Closed-walk bounds for the Γ-matrix Kitaev model on a five-coordinated tetragonal net, K = (1, 1, 1)

Spins 3/2, each with five anticommuting Hermitian matrices Γ that square to 1, sit on an infinite five-coordinated tetragonal net. Its 3D cell has eight sites (A1 to A8), and A5(0,−1,0) is A5 shifted by (0,−1,0) cells. Each cell's 20 bonds form three symmetry classes:
class 1, K₁ = 1: A1–A8, A2–A3, A4–A5, A6–A7 (making dimers)
class 2, K₂ = 1: A1–A2, A1–A6, A2–A4, A3–A5(0,−1,0), A3–A8(−1,0,0), A4–A6(0,0,−1), A5–A7(−1,0,0), A7–A8(0,1,1) (making chains)
class 3, K₃ = 1: A1–A1(0,0,1), A2–A2(0,0,1), A3–A3(0,0,1), A4–A4(0,0,1), A5–A5(0,0,1), A6–A6(0,0,1), A7–A7(0,0,1), A8–A8(0,0,1) (making chains)
A site uses a different Γ for each of its bonds in H = Σ K ΓᵢΓⱼ. Bound the ground-state energy per site, e, without assuming a flux sector.

Bounds are rounded outwards (lower ones down, upper ones up), and any percentage after “over” down. Gaps come from the printed bounds.

Kitaev's mapping turns H into free Majorana fermions with conserved bond signs uᵢⱼ = −uⱼᵢ = ±1. For the best signs, e = −⟨|ε|⟩/2, averaged over the eigenvalues ε of Mᵢⱼ = iKuᵢⱼ. Row sums show |ε| ≤ 5. The moments μₙ = ⟨εⁿ⟩ count closed walks, and odd loops cancel against their reverses. Let w₁, w₂, w₃, w₄, w₅, w₆ be the mean product of iu around these loops, from −1 (π flux) to 1:
w₁: A1–A2–A2(0,0,1)–A1(0,0,1), eight squares a cell
w₂: A1–A8–A8(0,0,1)–A1(0,0,1), four squares a cell
w₃: A1–A2–A2(0,0,1)–A1(0,0,1)–A8(0,0,1)–A8, 16 hexagons a cell
w₄: A4–A4(0,0,1)–A4(0,0,2)–A6(0,0,1)–A6–A6(0,0,−1), eight hexagons a cell
w₅: A1–A2–A2(0,0,1)–A1(0,0,1)–A6(0,0,1)–A6, eight hexagons a cell
w₆: A1–A8–A8(0,0,1)–A8(0,0,2)–A1(0,0,2)–A1(0,0,1), four hexagons a cell
With ΣK² = 5 at A1,
  μ₂ = 5
  μ₄ = 45 + 8w₁ + 4w₂
  μ₆ = 485 + 192w₁ + 96w₂ + 24w₃ + 12w₄ + 12w₅ + 6w₆
  μ₈ = 5737 + 3584w₁ + 1792w₂ + 800w₃ + 400w₄ + 400w₅ + 200w₆ + 556v
where −1 ≤ v ≤ 1 averages the 230 further loops a cell that 8 steps can trace.

Cauchy–Schwarz gives e ≥ −√μ₂/2 ≥ −1.1181. An even polynomial that touches t = |ε| from above at 2 and 3 uses more:
  1116 + 583t² − 32t⁴ + t⁶ − 1500t = (t − 2)²(t − 3)²(31 + 10t + t²) ≥ 0.
Averaging gives 1500⟨|ε|⟩ ≤ 3076 − 64w₁ − 32w₂ + 24w₃ + 12w₄ + 12w₅ + 6w₆, which is at most 3226, at w₁ = −1, w₂ = −1, w₃ = 1, w₄ = 1, w₅ = 1 and w₆ = 1. So e ≥ −1613/1500 > −1.0754.

For a trial sector, take u = 1 along each bond as listed, but −1 on A2–A3, A1–A6, A5–A7(−1,0,0), A2–A2(0,0,1), A5–A5(0,0,1), A6–A6(0,0,1) and A8–A8(0,0,1), repeated in every cell. Then w₁ = −1, w₂ = −1, w₃ = 1, w₄ = 1, w₅ = 1 and w₆ = 1, and this sector has μ₄ = 33 and μ₆ = 251. Hölder's inequality gives e ≤ −√(μ₂³/μ₄)/2 ≤ −0.9731, and polynomials under |ε| of degree 8 and 32 give −1.0386 and −1.0623. An uncertified band sum is −1.0628.

Any even polynomial above |ε| on [0, 5] bounds e from below once every loop is given its worst flux. A linear program picks one of each degree, and Sturm's theorem checks it. The last two columns describe the uncertified optimum, and like the gap they use the loop relations.
degree | loop types | e ≥ | with loop relations | relative gap to −1.0623 | touches at t | w₁, w₂, w₃, w₄
2 | 0 | −1.1181 | −1.1181 | 5.3% | 2.2 | –
4 | 2 | −1.1004 | −1.1004 | 3.6% | 2.1, 5.0 | −1, −1
6 | 6 | −1.0721 | −1.0721 | 0.92% | 1.6, 2.9 | −1, −1, 1, 1
8 | 26 | −1.0721 | −1.0704 | 0.76% | 1.5, 2.8, 5.0 | −1, −1, 1, 1
10 | 155 | −1.0721 | −1.0660 | 0.35% | 1.3, 2.5, 3.3 | −0.99, −0.99, 1, 1
The 3768 loop relations at degree 10 are among the linear inequalities that follow when two loops' signs fix that of a third.

The best lower bound is the table's entry for degree 10 with loop relations, from a separate polynomial that isn't printed. So −1.0660 ≤ e ≤ −1.0623. At degree 10 with the loop relations, w₁ ≥ −0.88 would force e ≥ −1.0617, so over 94% of those squares have π flux; and w₂ ≥ −0.83 would force e ≥ −1.0621, so over 91% of those squares have π flux; and w₃ ≤ 0.84 would force e ≥ −1.0620, so over 92% of those hexagons have zero flux. Only w₁, w₂ and w₃ were tested in this way.